Umbrella motion of trichloroborane

Let x measure the pyramidal distortion at B in trichloroborane (SMILES ClB(Cl)Cl), as mass-weighted distance from planarity along a relaxed path, in units of 1.4 √u Å. In cm⁻¹, on the whole line,

H = −8.6 d²/dx² + V, V = 6260x² − 440x⁴ + 80x⁶.

V was fitted to MP2/def2-TZVPP energies for |x| ≤ 1.3 (rms error 0.9 cm⁻¹); the rounded numbers define H. Bound the lowest even and odd levels, E₀ and E₁, and their difference δ. All claims are about this model, not about experiment.

Bounds, including derived ones and any figure marked "at most", are rounded outwards (lower ones down, upper ones up). Widths, ratios and the percentage come from the printed numbers.

V has a single minimum, at x = 0, with harmonic quantum 464.1. A tangent to V as a function of x² is an oscillator that lies under it:

V ≈ −0.12 + 5655.04x² + (0.016 + 80x²)(x² − 2.7501)².

Dropping the last term gives E₀ ≥ 220.4, from −0.12 + √(8.6·5655.04). That falls short of the best upper bound below by 4.8% of the zero-point energy, 231.6. The tangent at x² = 2.751 gives E₁ ≥ 660.4, from −1.21 + 3√(8.6·5655.44).

Bazley and Fox keep part of what was dropped: R² ≥ RPR for any projector P. For that take

V = −2798.64 + 6478.4x² + (184 + 80x²)(x² − 3.9)².

Its oscillator has states |n⟩ at −2798.64 + 236.039(2n + 1), and R = x² − 3.9 has ⟨n|R|n⟩ = 0.01822(2n + 1) − 3.9 and ⟨n + 2|R|n⟩ = 0.01822√((n + 1)(n + 2)). The rest of V is 184R² + 80(xR)². With P on the first N states of a given parity (in the last square, on x times those), only finitely many levels move. For N = 1, R|0⟩ = −3.882|0⟩ + 0.02576|2⟩ and xR|1⟩ = −0.519|0⟩ − 0.7236|2⟩ + 0.01205|4⟩, so the even block is

[231.5, 11.6, −0.5; 11.6, −1576.4, −0.7; −0.5, −0.7, −674.3],

with lowest eigenvalue at least −1577; the first unmoved even level is 269.9. The smaller of the two bounds E₀, and is still below the tangent bound. Upper ends in the table are Ritz values in the same N + 2 states.

N | E₀ | E₁ | δ | width/final δ | time
1 | [−1577, 232] | [−1106, 694] | [−1338, 2271] | 7.8 | 9 ms
2 | [−595, 232] | [−126, 694] | [−358, 1289] | 3.6 | 9 ms
3 | [231.57817446, 231.57817522] | [693.8490381, 693.8490413] | [462.27086, 462.27087] | 2.2×10⁻⁸ | 8 ms
4 | [231.578175212, 231.578175214] | [693.849041215, 693.849041222] | [462.27086, 462.27087] | 2.2×10⁻⁸ | 10 ms

The two brackets separate at N = 3. At N = 2 the lower bound on E₀ is off by at most 830 and the upper one by at most 0.43. The last row also gives E₂ in [1154.3709, 1154.3711] and E₃ in [1613.1892, 1613.1893]. So the fundamental of trichloroborane is 0.9961 times the harmonic one, and the next spacing, in [460.52185, 460.52206], is provably smaller than δ.

With the same V and other masses, and R chosen afresh for each:

change | kinetic coefficient | N | E₀ | δ | lower end/462.27086
half the mass | 17.2 | 4 | [327.243, 327.244] | [652.73, 652.74] | 1.41
a quarter of the mass | 34.4 | 4 | [462.284, 462.285] | [921.11, 921.12] | 1.99

Gaps and ratios use the printed bounds unless stated. Intermediate decimals and uncertified values are each rounded from full precision. The final bounds are the row N = 4, and the worked block is the row N = 1.